A particle in a floor plan of 14 rectangles

· A B · · ·
C D E F G H
· I J K · ·
· L · · · ·
M N · · · ·

The columns are 4, 3, 2, 2, 3 and 3 wide, and the rows, from the top, 2, 3, 1, 4 and 2 high. Bound the lowest eigenvalue λ of the continuum −∇² in the lettered region, with ψ = 0 on its walls. Is the five-point finite-difference eigenvalue a bound here?

Bounds are rounded outwards (lower ones down, upper ones up). Gaps and percentages come from the printed bounds.

Enlarging the region lowers λ, so the enclosing 17×12 box gives λ ≥ π²(1/289 + 1/144) ≥ 0.1026. Rounding it into a disc of the same area 94 also lowers it (Faber–Krahn), so λ ≥ 2.4048²π/94 ≥ 0.1932. Along a wall-to-wall chord of length ℓ, the kinetic energy is at least π²/ℓ² per unit probability. Summed over the axis-parallel chords through a point, 1/ℓ² is 1/289 + 1/144 = 433/41616 in D; 1/144 + 1/49 = 193/7056 in I and N; 1/289 + 1/36 = 325/10404 in E; 1/144 + 1/25 = 169/3600 in A; 1/49 + 1/36 = 85/1764 in J; 1/289 + 1/16 = 305/4624 in F; and no less in B, C, G, H, K, L and M. So λ ≥ 433π²/41616 ≥ 0.1026.

The inscribed 5×6 rectangle ABDEIJ gives λ ≤ 61π²/900 ≤ 0.6690. A better trial state mixes the normalized ground states of four rectangles, each extended by zero: u₁ on ABDEIJ (5×6, level 0.6690), u₂ on DEFIJK (7×4, level 0.8183), u₃ on CDEFGH (17×3, level 1.131) and u₄ on ADILN (3×12, level 1.166). Where they overlap, (∫uᵢuⱼ, ∫∇uᵢ·∇uⱼ) is (0.695, 0.331) for u₁u₂; (0.517, 0.160) for u₁u₃; (0.439, 0.204) for u₁u₄; (0.687, 0.448) for u₂u₃; (0.308, 0.0834) for u₂u₄; (0.224, 0.0231) for u₃u₄. These are rounded to the safe side, and ψ = 10u₁ + 4u₂ + 3u₃ + 2u₄ has ∫ψ² ≥ 257.284 and ∫|∇ψ|² ≤ 151.4394, so λ ≤ 0.5887.

Hersch's method gives each shared edge its own number p, and adds p∫ψ² over that edge to the energy on one side and −p∫ψ² on the other, which changes nothing in total. Each rectangle then separates into intervals with these Robin coefficients at their ends (∞ at walls), and λ is at least the lowest rectangle's level. The table gives each interval's two coefficients and its ground state, with rounded constants and coordinates measured within the rectangle, and adds up the exact levels, each rounded down.

rectangle | x ends: ground state | y ends: ground state | level ≥
A | (∞, 0.12): sin(0.590x) | (−0.44, ∞): sin(0.296(2−y)) | 0.348 + 0.087 = 0.435
B | (−0.12, ∞): sin(0.701(2−x)) | (−0.53, ∞): sinh(0.213(2−y)) | 0.490 − 0.046 = 0.444
C | (∞, −0.81): sinh(0.807x) | (∞, ∞): sin(πy/3) | −0.653 + 1.096 = 0.443
D | (0.81, 0.09): sin(0.430x + 0.49) | (0.51, 0.44): cos(0.503y − 0.79) | 0.184 + 0.253 = 0.437
E | (−0.09, 0.52): cos(0.360x + 0.24) | (0.7, 0.53): cos(0.555y − 0.90) | 0.129 + 0.307 = 0.436
F | (−0.52, 0.81): sinh(0.483(2−x) + 0.69) | (1.03, ∞): sin(0.823(3−y)) | −0.234 + 0.676 = 0.442
G | (−0.81, 0.82): sinh(0.810(3−x) + 2.5) | (∞, ∞): sin(πy/3) | −0.656 + 1.096 = 0.440
H | (−0.82, ∞): sinh(0.807(3−x)) | (∞, ∞): sin(πy/3) | −0.652 + 1.096 = 0.444
I | (∞, 0.56): sin(0.740x) | (0.81, −0.51): sinh(0.321y + 0.42) | 0.547 − 0.103 = 0.444
J | (−0.56, 0.08): cosh(0.633(2−x) + 0.13) | (∞, −0.7): sin(0.921y) | −0.402 + 0.847 = 0.445
K | (−0.08, ∞): sin(0.731(2−x)) | (∞, −1.03): sinh(0.301y) | 0.534 − 0.091 = 0.443
L | (∞, ∞): sin(πx/3) | (0.69, −0.81): cosh(0.810y + 1.3) | 1.096 − 0.657 = 0.439
M | (∞, −1.42): sinh(1.42x) | (∞, ∞): sin(πy/2) | −2.017 + 2.467 = 0.450
N | (1.42, ∞): sin(0.865(3−x)) | (∞, −0.69): sinh(0.555y) | 0.747 − 0.308 = 0.439

Hence λ ≥ 0.435, set by A. Subdividing tightens this. Each row below uses the optimal p on its grid for the lower bound, and Rayleigh–Ritz with piecewise biquadratic functions for the upper one. Graded parts grow as 1:3:5:… from both ends.

parts per side | numbers p | functions | lower | upper | gap/upper | time
1 | 16 | 33 | 0.438 | 0.488 | 10% | 20 ms
2 equal | 88 | 177 | 0.449 | 0.480 | 6.5% | 40 ms
4 equal | 400 | 801 | 0.461 | 0.477 | 3.4% | 60 ms
8 equal | 1696 | 3393 | 0.4684 | 0.4755 | 1.5% | 0.2 s
8 graded | 1696 | 3393 | 0.4715 | 0.4749 | 0.72% | 0.2 s
16 graded | 6976 | 13953 | 0.47375 | 0.47470 | 0.20% | 1.1 s

The certificate's 0.435 closes 86% of the gap between Faber–Krahn's 0.1932 and the upper bound 0.47470.

On a box, the five-point Laplacian always underestimates λ. On this region it gives, in floating point:

spacing | inner points | eigenvalue | verdict
1/2 | 311 | 0.48548 | too high
1/3 | 748 | 0.48146 | too high
1/4 | 1373 | 0.47949 | too high
1/6 | 3187 | 0.47759 | too high
1/8 | 5753 | 0.47671 | too high
1/12 | 13141 | 0.47589 | too high

So it is not a lower bound here.